Two unequal rooms joined by one door

The hard box 0 < x < 7, 0 < y < 6 has a thin hard wall at x = 4, open for 2 < y < 3. Bound the lowest levels of the continuum −∇².

Bounds, including those on the lowest level's shift, are rounded outwards (lower ones down, upper ones up). Gaps, percentages and the shift come from the printed numbers.

Without the wall, the first levels are 85π²/1764 = 0.4756 and 193π²/1764 = 1.080. With the door shut, the first is 13π²/144 = 0.891006. At energy E, the mode sin qy with q = mπ/6 has κ = √(q² − E), and with unit value at the wall and zero at both ends, its slope drops there by D = κ(coth 4κ + coth 3κ).

Weinstein's method lowers the levels by relaxing ψ = 0 on the wall to the single condition ∫gψ dy = 0. Take g = 2 on (0, 1.75), 10 on (1.75, 2), 12 on (3, 3.25) and 3 on (3.25, 6), so that G = ∫g sin qy dy = [2 + 8 cos(7q/4) − 10 cos(2q) + 12 cos(3q) − 9 cos(13q/4) − 3 cos(6q)]/q. At E = 0.855:

m | κ | D | G | G²/D ≤
1 | 0.762131i | −8.828 | 11.545 | −15.09
2 | 0.4916 | 1.057 | −1.315 | 1.64
3 | 1.270 | 2.541 | 2.651 | 2.77
4 | 1.87923 | 3.759 | 0.610 | 0.10
5 | 2.4493 | 4.899 | 1.694 | 0.59
6 | 3.0024 | 6.005 | −3.495 | 2.04
7 | 3.5466 | 7.093 | 0.216 | 0.01
8 | 4.0855 | 8.171 | 3.700 | 1.68
9 | 4.621 | 9.242 | 4.298 | 2.00
10 | 5.154 | 10.31 | −2.559 | 0.64

The later terms add at most 3.58, for a total of at most −0.04. A negative total means that the constraint removes the one level below E, so λ₁ ≥ 0.855. From above, let ψ solve −∇²ψ = Eψ in each room. Across the door it is piecewise linear, with 0 at the ends and 1 at 2.5. Its transform is F = [−2 sin(2q) + 4 sin(5q/2) − 2 sin(3q)]/q². At E = 0.876:

m | κ | D | F | F²D ≤
1 | 0.775786i | −20.90 | 0.4802 | −4.819
2 | 0.4697 | 1.022 | 0.244 | 0.061
3 | 1.2615 | 2.524 | −0.336 | 0.285
4 | 1.8736 | 3.747 | −0.395 | 0.585
5 | 2.445 | 4.890 | 0.112 | 0.062
6 | 2.999 | 5.998 | 0.4053 | 0.986
7 | 3.5437 | 7.087 | 0.097 | 0.067
8 | 4.0829 | 8.1658 | −0.29615 | 0.717
9 | 4.6185 | 9.237 | −0.2174 | 0.437
10 | 5.152 | 10.30 | 0.136 | 0.191

The later terms add at most 1.392, for a total of at most −0.036. This has the sign of ∫|∇ψ|² − Eψ², so λ₁ ≤ 0.876. With several functions of each kind the sums become matrices, whose negative eigenvalues count the levels. The first row below starts afresh, with a constant g on each piece of wall and a single hat function in each door, and later rows subdivide these, most finely near the wall's tips.

functions g, ψ | λ₁ | λ₂ | λ₃ | λ₄ | λ₁'s gap/shift | time
2, 1 | 0.813 to 0.876 | 1.22 to 1.34 | 1.687 to 1.710 | 2.091 to 2.183 | 293% | 0.1 s
8, 3 | 0.8657 to 0.8725 | 1.315 to 1.329 | 1.704 to 1.709 | 2.168 to 2.180 | 32% | 0.1 s
15, 7 | 0.8685 to 0.8702 | 1.320 to 1.324 | 1.707 to 1.709 | 2.175 to 2.178 | 7.9% | 0.2 s
30, 17 | 0.86934 to 0.86948 | 1.322 to 1.323 | 1.707 to 1.708 | 2.177 to 2.178 | 0.65% | 0.4 s

The shift of λ₁ from the shut room is 0.02152 to 0.02167, and the table divides by the first. That is 5.2% of what removing the wall would give, with 17% of it open.